A lower bound worked in full for ClCC⁻, (4e, 4o)

The model geometry is linear, with these bond lengths in Å: C1–C2 1.25; C2–Cl 1.70. H is the Coulomb Hamiltonian of 4 electrons in the 4 natural orbitals of a ¹A₁ CASSCF/cc-pVDZ solution, with 13 inner orbitals (9 a₁, 2 b₁, 2 b₂) kept full.

Orbitals (C2v labels; main atomic weights):
1 (b₁), 2 (b₂): π(C1–C2); C2 2p 57%, C1 2p 41%
3 (b₁), 4 (b₂): π*(C1–C2); C1 2p 57%, C2 2p 40%

With E_pq = Σ_σ a†_pσ a_qσ, and leaving out the constant energy of the nuclei and inner orbitals, H = Σ h_pq E_pq + ½ Σ (pq|rs)(E_pq E_rs − δ_qr E_ps). The integrals below, rounded to whole millihartrees (mEh), define this finite model, whose lower bounds say nothing about the continuum. Those not related to them by permutation symmetry are zero.
h₁₁ = −1437, h₂₂ = −1437, h₃₃ = −1096, h₄₄ = −1096, h₁₃ = −64, h₂₄ = 64
(11|11) = 468, (22|22) = 468, (33|33) = 512, (44|44) = 512, (11|22) = 429, (11|33) = 474, (11|44) = 440, (22|33) = 440, (22|44) = 474, (33|44) = 472
(12|12) = 19, (13|13) = 133, (14|14) = 13, (23|23) = 13, (24|24) = 133, (34|34) = 20
(11|13) = 23, (11|24) = −20, (12|14) = −2, (12|23) = 2, (12|34) = −17, (13|22) = 20, (13|24) = −106, (13|33) = 3, (13|44) = 4, (14|23) = −13, (22|24) = −23, (24|33) = −4, (24|44) = −3

Enclose its lowest singlet energy E by a trial state and a certificate short enough to check.

Energy bounds are rounded outwards (lower ones down, upper ones up), and floors on eigenvalues and the certificate's constant are rounded down. Gaps come from the printed energies.

The determinant Φ with occupations |2200⟩ has E₀ = 2h₁₁ + 2h₂₂ + (11|11) + (22|22) + 4(11|22) − 2(12|12) = −3134. These orthogonal functions have its spin:
E₃₁E₄₂Φ, with squared norm 4 and coupling to Φ 4(13|24) − 2(14|23) = −398
E₃₁²Φ/2, with coupling to Φ (13|13) = 133, lies −2h₁₁ + 2h₃₃ − (11|11) + (33|33) − 4(11|22) + 4(22|33) + 2(12|12) − 2(23|23) = 782 above it
E₄₂²Φ/2, with coupling to Φ (24|24) = 133
E₃₁²E₄₂²Φ/4, with coupling to Φ 0
On Φ and these, H − E₀ has the lower triangle [0; −398, 4122; 133, −390, 782; 133, −390, 0, 782; 0, −398, 133, 133, 1622]. The coefficients 1, 0.07, −0.13, −0.13, 0.04 give E ≤ −3134 − 66.4546/1.055 ≤ −3196.99. Full CI, which is numerically exact, gives E ≤ −3198.894, so the correlation energy E₀ − E is 64.894 mEh.

On 4 electrons, H is a sum over pairs of K = (h + h′)/3 + v, where h and h′ act on the pair's two electrons and v is their repulsion. A singlet has on average 3 singlet and 3 triplet pairs. Each costs at least K's lowest eigenvalue for its spin (the D condition). The normalized pair 11 has 2×(−1437)/3 + 468 = −490.0, and 12 has (−1437 − 1437)/3 + 429 ± 19. Here are K's blocks, as rounded lower triangles, each with a floor on its eigenvalues that was proved by exact elimination.
Singlet 11, 13, 22, 24, 33, 44: [−490.0; 2.4, −237.3; 19.0, 2.8, −490.0; −2.8, −30.0, −2.4, −237.3; 133.0, −25.9, 13.0, 0, −218.7; 13.0, 0, 133.0, 25.9, 20.0, −218.7] ≥ −554.9
Singlet 12, 14, 23, 34: [−510.0; −0.7, −391.3; 0.7, −123.0, −391.3; −119.0, −17.3, 17.3, −238.7] ≥ −555.2
Triplet 12, 14, 23, 34: [−548.0; 3.3, −417.3; 3.3, 89.0, −417.3; −93.0, −17.3, −17.3, −278.7] ≥ −577.1
Triplet 13, 24: [−503.3; −4.0, −503.3] ≥ −507.4
So E ≥ −3×555.2 − 3×577.1 = −3396.9, a gap of 305% of the correlation energy.

Holes give the Q condition. The full shell has the Fock elements F₁₁ = −1437 + 468 + 2×429 − 19 + 2×474 − 133 + 2×440 − 13 = 1552, F₂₂ = −1437 + 468 + 2×429 − 19 + 2×440 − 13 + 2×474 − 133 = 1552, F₃₃ = −1096 + 512 + 2×474 − 133 + 2×440 − 13 + 2×472 − 20 = 2022, F₄₄ = −1096 + 512 + 2×440 − 13 + 2×474 − 133 + 2×472 − 20 = 2022, F₁₃ = 8 and F₂₄ = −8, and the energy tr(h + F) = 2082. Its 4 holes have −F for h and the same repulsion, and form 3 singlet and 3 triplet pairs.
Singlet 11, 13, 22, 24, 33, 44: [−566.7; 28.8, −584.3; 19.0, 2.8, −566.7; −2.8, −30.0, −28.8, −584.3; 133.0, 0.5, 13.0, 0, −836.0; 13.0, 0, 133.0, −0.5, 20.0, −836.0] ≥ −901.9
Singlet 12, 14, 23, 34: [−586.7; −19.3, −738.3; 19.3, −123.0, −738.3; −119.0, 1.3, −1.3, −856.0] ≥ −901.3
Triplet 12, 14, 23, 34: [−624.7; −15.3, −764.3; −15.3, 89.0, −764.3; −93.0, 1.3, 1.3, −896.0] ≥ −925.0
Triplet 13, 24: [−850.3; −4.0, −850.3] ≥ −854.4
So E ≥ 2082 − 3×901.9 − 3×925.0 = −3398.7, a gap of 308%.

Subtracting squares first does better. Let γ_pq = ⟨E_pq⟩ and Γ_pq,rs = Σ_στ ⟨a†_pσ a†_qτ a_sτ a_rσ⟩ = Γ_qp,sr = Γ_rs,pq in a real state, so that ⟨H⟩ = Σ h_pq γ_pq + ½ Σ (pr|qs) Γ_pq,rs. ‖B‖² is ⟨B†B⟩ summed over any spin components, P†_pq = a†_p↑a†_q↓ + a†_q↑a†_p↓ (one term if p = q), and σ_pq = a†_p σ a_q with Pauli's matrices.
s₁ = ‖E₁₃ − 0.51E₂₄ − 0.22E₄₂ + 0.21E₃₁‖² = 0.0441γ₁₁ + 0.0484γ₂₂ + γ₃₃ + 0.2601γ₄₄ + 1.0441Γ₁₃,₃₁ + 0.3085Γ₂₄,₄₂ + 0.42Γ₁₁,₃₃ − 0.6542Γ₁₂,₃₄ − 1.1124Γ₁₄,₃₂ + 0.2244Γ₂₂,₄₄
s₂ = ‖σ₂₄ − 0.86σ₁₃ − 0.17σ₄₂ + 0.15σ₃₁‖² = 0.0675γ₁₁ + 0.0867γ₂₂ + 2.2188γ₃₃ + 3γ₄₄ − 1.5242Γ₁₃,₁₃ − 0.7621Γ₁₃,₃₁ − 2.0578Γ₂₄,₂₄ − 1.0289Γ₂₄,₄₂ + 0.774Γ₁₁,₃₃ − 0.5924Γ₁₂,₃₄ − 1.1848Γ₁₂,₄₃ + 3.542Γ₁₄,₂₃ + 1.771Γ₁₄,₃₂ + 1.02Γ₂₂,₄₄
s₃ = ‖P†₁₁ + 0.97P†₂₂ + 0.16P†₃₃ + 0.16P†₄₄‖² = 1.9921 − γ₁₁ − 0.9409γ₂₂ − 0.0256γ₃₃ − 0.0256γ₄₄ + 0.5Γ₁₁,₁₁ + 0.47045Γ₂₂,₂₂ + 0.0128Γ₃₃,₃₃ + 0.0128Γ₄₄,₄₄ + 0.97Γ₁₁,₂₂ + 0.16Γ₁₁,₃₃ + 0.16Γ₁₁,₄₄ + 0.1552Γ₂₂,₃₃ + 0.1552Γ₂₂,₄₄ + 0.0256Γ₃₃,₄₄
s₄ = ‖E₂₄ + 0.15E₃₃ − 0.15E₃₁ + 0.14E₄₂‖² = 0.0225γ₁₁ + 0.0196γ₂₂ + 0.0225γ₃₃ + γ₄₄ − 0.045γ₁₃ + 0.0225Γ₁₃,₃₁ + 1.0196Γ₂₄,₄₂ + 0.0225Γ₃₃,₃₃ − 0.3Γ₁₂,₃₄ − 0.045Γ₁₃,₃₃ − 0.042Γ₁₄,₃₂ + 0.28Γ₂₂,₄₄ + 0.342Γ₂₃,₄₃
s₅ = ‖E₂₁ − 0.99E₁₂ − 0.96E₄₃ + 0.92E₃₄‖² = γ₁₁ + 0.9801γ₂₂ + 0.9216γ₃₃ + 0.8464γ₄₄ + 1.9801Γ₁₂,₂₁ + 1.768Γ₃₄,₄₃ − 1.98Γ₁₁,₂₂ + 3.7408Γ₁₃,₂₄ − 3.7416Γ₁₄,₂₃ − 1.7664Γ₃₃,₄₄
s₆ = ‖P†₁₁ + 0.72P†₁₃‖² = 2.0368 − 1.5184γ₁₁ − 0.5184γ₃₃ − 1.44γ₁₃ + 0.5Γ₁₁,₁₁ + 0.5184Γ₁₃,₁₃ + 0.5184Γ₁₃,₃₁ + 1.44Γ₁₁,₁₃
s₇ = ‖E₁₂ + 0.96E₂₁ − 0.96E₃₄ − 0.95E₄₃‖² = 0.9216γ₁₁ + γ₂₂ + 0.9025γ₃₃ + 0.9216γ₄₄ + 1.9216Γ₁₂,₂₁ + 1.8241Γ₃₄,₄₃ + 1.92Γ₁₁,₂₂ − 3.7432Γ₁₃,₂₄ − 3.744Γ₁₄,₂₃ + 1.824Γ₃₃,₄₄
s₈ = ‖E₁₄ − 0.99E₂₃ − 0.05E₁₂ − 0.04E₂₁‖² = 0.0016γ₁₁ + 0.0025γ₂₂ + 0.9801γ₃₃ + γ₄₄ + 0.0792γ₁₃ − 0.1γ₂₄ + 0.0041Γ₁₂,₂₁ + Γ₁₄,₄₁ + 0.9801Γ₂₃,₃₂ + 0.004Γ₁₁,₂₂ − 0.08Γ₁₁,₂₄ + 0.0792Γ₁₂,₂₃ − 0.1Γ₁₂,₄₁ + 0.099Γ₁₃,₂₂ − 1.98Γ₁₃,₄₂
s₉ = ‖P†₂₂ − 0.97P†₁₁ + 0.14P†₄₄ − 0.13P†₃₃‖² = 1.9774 − 0.9409γ₁₁ − γ₂₂ − 0.0169γ₃₃ − 0.0196γ₄₄ + 0.47045Γ₁₁,₁₁ + 0.5Γ₂₂,₂₂ + 0.00845Γ₃₃,₃₃ + 0.0098Γ₄₄,₄₄ − 0.97Γ₁₁,₂₂ + 0.1261Γ₁₁,₃₃ − 0.1358Γ₁₁,₄₄ − 0.13Γ₂₂,₃₃ + 0.14Γ₂₂,₄₄ − 0.0182Γ₃₃,₄₄
s₁₀ = ‖E₂₃ + 0.95E₁₄ − 0.56E₁₂ − 0.18E₂₁‖² = 0.0324γ₁₁ + 0.3136γ₂₂ + γ₃₃ + 0.9025γ₄₄ − 0.36γ₁₃ − 1.064γ₂₄ + 0.346Γ₁₂,₂₁ + 0.9025Γ₁₄,₄₁ + Γ₂₃,₃₂ + 0.2016Γ₁₁,₂₂ − 0.342Γ₁₁,₂₄ − 0.36Γ₁₂,₂₃ − 1.064Γ₁₂,₄₁ − 1.12Γ₁₃,₂₂ + 1.9Γ₁₃,₄₂

In ⟨H⟩ − 220.9s₁ − 17.7s₂ − 49s₃ − 150.1s₄ − 16s₅ − 8.2s₆ − 8s₇ − 42s₈ − 15s₉ − s₁₀, these coefficients change:
constant: −1.9921×49 − 2.0368×8.2 − 1.9774×15 ≥ −143.98
γ₁₁: −1437 − 0.0441×220.9 − 0.0675×17.7 + 49 − 0.0225×150.1 − 16 + 1.5184×8.2 − 0.9216×8 − 0.0016×42 + 0.9409×15 − 0.0324×1 ≈ −1399.22
γ₂₂: −1437 − 0.0484×220.9 − 0.0867×17.7 + 0.9409×49 − 0.0196×150.1 − 0.9801×16 − 8 − 0.0025×42 + 15 − 0.3136×1 ≈ −1415.16
γ₃₃: −1096 − 220.9 − 2.2188×17.7 + 0.0256×49 − 0.0225×150.1 − 0.9216×16 + 0.5184×8.2 − 0.9025×8 − 0.9801×42 + 0.0169×15 − 1 ≈ −1417.92
γ₄₄: −1096 − 0.2601×220.9 − 3×17.7 + 0.0256×49 − 150.1 − 0.8464×16 − 0.9216×8 − 42 + 0.0196×15 − 0.9025×1 ≈ −1418.93
γ₁₃: −128 + 0.045×150.1 + 1.44×8.2 − 0.0792×42 + 0.36×1 ≈ −112.4
γ₂₄: 128 + 0.1×42 + 1.064×1 ≈ 133.26
Γ₁₁,₁₁: 234 − 0.5×49 − 0.5×8.2 − 0.47045×15 ≈ 198.34
Γ₁₂,₂₁: 19 − 1.9801×16 − 1.9216×8 − 0.0041×42 − 0.346×1 ≈ −28.57
Γ₁₃,₁₃: 474 + 1.5242×17.7 − 0.5184×8.2 ≈ 496.73
Γ₁₃,₃₁: 133 − 1.0441×220.9 + 0.7621×17.7 − 0.0225×150.1 − 0.5184×8.2 ≈ −91.78
Γ₁₄,₄₁: 13 − 42 − 0.9025×1 ≈ −29.9
Γ₂₂,₂₂: 234 − 0.47045×49 − 0.5×15 ≈ 203.45
Γ₂₃,₃₂: 13 − 0.9801×42 − 1 ≈ −29.16
Γ₂₄,₂₄: 474 + 2.0578×17.7 ≈ 510.42
Γ₂₄,₄₂: 133 − 0.3085×220.9 + 1.0289×17.7 − 1.0196×150.1 ≈ −69.98
Γ₃₃,₃₃: 256 − 0.0128×49 − 0.0225×150.1 − 0.00845×15 ≈ 251.87
Γ₃₄,₄₃: 20 − 1.768×16 − 1.8241×8 ≈ −22.88
Γ₄₄,₄₄: 256 − 0.0128×49 − 0.0098×15 ≈ 255.23
Γ₁₁,₁₃: 46 − 1.44×8.2 ≈ 34.19
Γ₁₁,₂₂: 19 − 0.97×49 + 1.98×16 − 1.92×8 − 0.004×42 + 0.97×15 − 0.2016×1 ≈ 1.97
Γ₁₁,₂₄: −4 + 0.08×42 + 0.342×1 ≈ −0.3
Γ₁₁,₃₃: 133 − 0.42×220.9 − 0.774×17.7 − 0.16×49 − 0.1261×15 ≈ 16.79
Γ₁₁,₄₄: 13 − 0.16×49 + 0.1358×15 ≈ 7.2
Γ₁₂,₂₃: 4 − 0.0792×42 + 0.36×1 ≈ 1.03
Γ₁₂,₃₄: −212 + 0.6542×220.9 + 0.5924×17.7 + 0.3×150.1 ≈ −11.97
Γ₁₂,₄₁: −4 + 0.1×42 + 1.064×1 ≈ 1.26
Γ₁₂,₄₃: −26 + 1.1848×17.7 ≈ −5.03
Γ₁₃,₂₂: 4 − 0.099×42 + 1.12×1 ≈ 0.96
Γ₁₃,₂₄: −34 − 3.7408×16 + 3.7432×8 ≈ −63.91
Γ₁₃,₃₃: 6 + 0.045×150.1 ≈ 12.75
Γ₁₃,₄₂: −26 + 1.98×42 − 1.9×1 = 55.26
Γ₁₄,₂₃: −34 − 3.542×17.7 + 3.7416×16 + 3.744×8 ≈ −6.88
Γ₁₄,₃₂: −212 + 1.1124×220.9 − 1.771×17.7 + 0.042×150.1 ≈ 8.69
Γ₂₂,₃₃: 13 − 0.1552×49 + 0.13×15 ≈ 7.35
Γ₂₂,₄₄: 133 − 0.2244×220.9 − 1.02×17.7 − 0.1552×49 − 0.28×150.1 − 0.14×15 ≈ 13.64
Γ₂₃,₄₃: −8 − 0.342×150.1 ≈ −59.33
Γ₃₃,₄₄: 20 − 0.0256×49 + 1.7664×16 − 1.824×8 + 0.0182×15 ≈ 32.69
Sharing each, unrounded, among its equal moments gives new integrals, and a new K.
Singlet 11, 13, 22, 24, 33, 44: [−536.13; −2.32, −534.10; 1.97, 0.68, −536.55; −0.21, −4.32, −1.12, −504.25; 16.79, −17.48, 7.35, 0, −441.54; 7.20, 0, 13.64, 27.17, 32.69, −435.50] ≥ −539.52
Singlet 12, 14, 23, 34: [−537.70; 2.84, −529.28; 1.78, 0.91, −533.53; −8.50, −14.73, −7.46, −496.50] ≥ −539.41
Triplet 12, 14, 23, 34: [−480.56; 1.58, −469.48; −0.75, −7.78, −475.20; −3.47, −14.73, 7.46, −450.73] ≥ −481.00
Triplet 13, 24: [−350.54; −59.58, −364.30] ≥ −417.40
So E ≥ −143.98 − 3×539.52 − 3×481.00 = −3205.54, a gap of 10%, and with the short trial state −3205.54 ≤ E ≤ −3196.99.

What each square buys, with the weights optimized afresh each time:
square | E ≥ with those up to it | E ≥ with all but it
s₁ | −3273.6 | −3352.5
s₂ | −3256.9 | −3219.5
s₃ | −3245.2 | −3231.5
s₄ | −3226.6 | −3235.3
s₅ | −3221.5 | −3214.3
s₆ | −3218.9 | −3213.7
s₇ | −3214.4 | −3215.5
s₈ | −3212.5 | −3212.4
s₉ | −3204.6 | −3212.5
s₁₀ | −3204.4 | −3204.6

A semidefinite program over all squares of aa, a†a† and a†a (DQG) certifies −3200.886 (a gap of 3.1%, in 0.05 s). Adding T1 and T2′, the sums of two squares of cubic operators whose three-electron terms cancel, gives −3199.477 (a gap of 0.90%, in 0.1 s).